Bottom of the lowest band, from local energies, in a square lattice with plane group p4gm

A particle in the infinite continuum has H = −∇² + V, where

V = −5 C₁ − 2 C₂
C₁ = cos x cos y
C₂ = sin 4x sin y − sin x sin 4y

Lengths are in units of a/2π and energies of (2πħ/a)²/2m, for a square of side a. Reciprocal vectors G = (h, j) have integer entries, and |G|² = h² + j². Bound the least energy E₀, which is measured from V's mean.

Bounds are rounded outwards (lower ones down, upper ones up). Percentages come from the printed numbers.

Term by term V ≥ −(5×1 + 2×2) = −9, and subdividing the cell proves V ≥ v = −5.01. To improve on E₀ ≥ −5.01, write H = (∇ + ∇S)†·(∇ + ∇S) + ε, with S real and periodic. Here ε = V + ∇²S − |∇S|² is the local energy of exp(−S). The first term is nonnegative and annihilates exp(−S), so min ε ≤ E₀ ≤ max ε (Barta).

Build S from C₁ and C₂. Each symmetrized wave C below has −∇²C = tC, so its coefficient in ∇Cᵢ·∇Cⱼ is that in CᵢCⱼ times (tᵢ + tⱼ − t)/2.

wave | t | size at most
C₁ | 2 | 1
C₂ | 17 | 2
C₃ = cos 2x + cos 2y | 4 | 2
C₄ = cos 2x cos 2y | 8 | 1
C₅ = sin 3x sin 2y − sin 2x sin 3y | 13 | 2
C₆ = cos 3x cos 3y | 18 | 1
C₇ = sin 5x sin 2y − sin 2x sin 5y | 29 | 2
C₈ = cos 5x cos 3y + cos 3x cos 5y | 34 | 2
C₉ = cos 5x cos 5y | 50 | 1
C₁₀ = cos 8x + cos 8y | 64 | 2
C₁₁ = cos 8x cos 2y + cos 2x cos 8y | 68 | 2

C₁² = 1/4 + (1/4) C₃ + (1/4) C₄, so |∇C₁|² = 1/2 − (1/2) C₄
C₁C₂ = (1/4) C₅ + (1/4) C₇, so ∇C₁·∇C₂ = (3/4) C₅ − (5/4) C₇
C₂² = 1/2 − (1/4) C₃ − (1/2) C₆ + (1/2) C₈ − (1/2) C₉ − (1/4) C₁₀ + (1/4) C₁₁, so |∇C₂|² = 17/2 − (15/4) C₃ − 4 C₆ + 4 C₉ + (15/4) C₁₀ − (17/4) C₁₁

For S = s₁C₁ + s₂C₂, ε has mean −0.5 s₁² − 8.5 s₂², and its terms include C₁ times −5 − 2 s₁ and C₂ times −2 − 17 s₂.

The coefficients −2.5 and −2/17 would make ∇²S cancel V. Tuned for a term-by-term estimate, S = −0.52 C₁ − 0.12 C₂ gives
ε = −0.2576 − 3.96 C₁ + 0.04 C₂ + 0.054 C₃ + 0.1352 C₄ − 0.0936 C₅ + 0.0576 C₆ + 0.156 C₇ − 0.0576 C₉ − 0.054 C₁₀ + 0.0612 C₁₁.
The waves add up to at most 5.128 in size, so E₀ ≥ −5.39, which is no better than v.

Tuned for the true minimum, S = −1.2 C₁ − 0.09 C₂ gives
ε = −0.78885 − 2.6 C₁ − 0.47 C₂ + 0.030375 C₃ + 0.72 C₄ − 0.162 C₅ + 0.0324 C₆ + 0.27 C₇ − 0.0324 C₉ − 0.030375 C₁₀ + 0.034425 C₁₁.
At (0, 0), ε ≈ −2.60, and subdivision proves −2.65 ≤ ε ≤ 2.7 everywhere.

Since min ε is concave in S, it can be maximized numerically, and then proved by subdivision. The listed waves join S in order of their terms' sizes in the last ε above. The shortfall is measured from the upper end of −2.21199 ≤ E₀ ≤ −2.21198, which Ritz's method and a Schur complement give in 437 fully symmetric functions (the ground state is positive, so it has that symmetry).

waves in S | rounded coefficients of C₁, C₂ | E₀ ≥ | relative shortfall | time
C₁ and C₂ | −1.2, −0.09 | −2.63 | 19% | 21 ms
+ C₄, C₇ | −1.6, −0.11 | −2.39 | 8.0% | 45 ms
+ C₃, C₅, C₁₁ | −1.6, −0.10 | −2.38 | 7.6% | 93 ms
+ C₆, C₈, C₉, C₁₀ | −1.7, −0.09 | −2.32 | 4.9% | 0.2 s
+ 11 more from the previous row's ε | −1.9, −0.10 | −2.234 | 1.0% | 1.1 s
+ 22 more from the previous row's ε | −2.0, −0.11 | −2.2149 | 0.13% | 2.7 s

Second-order perturbation theory gives −5²×(1/4)/2 − 2²×(1/2)/17 ≈ −3.243, which is provably too low, by about 47% of |E₀|.

Scale V by λ, and compare the first row's bound and relative shortfall with those of the Schur complement on the 9 functions of least t, which lowers λV among the rest to a floor proved afresh for each λ. Barta's bounds use the unrounded coefficients.

λ | E₀ at most | floor of λV | rounded coefficients in S | Barta | Schur
0.25 | −0.1943485 | −1.26 | −0.50, −0.028 | −0.328 (69%) | −0.1943531 (0.0024%)
1 | −2.21198 | −5.01 | −1.2, −0.09 | −2.63 (19%) | −2.2135 (0.069%)
4 | −14.17 | −20.1 | −2.7, −0.26 | −14.68 (3.6%) | −14.34 (1.2%)
16 | −68.0 | −80.1 | −5.4, −0.74 | −69.3 (1.9%) | −77.6 (14%)

Barta's bound is the higher only at λ = 16.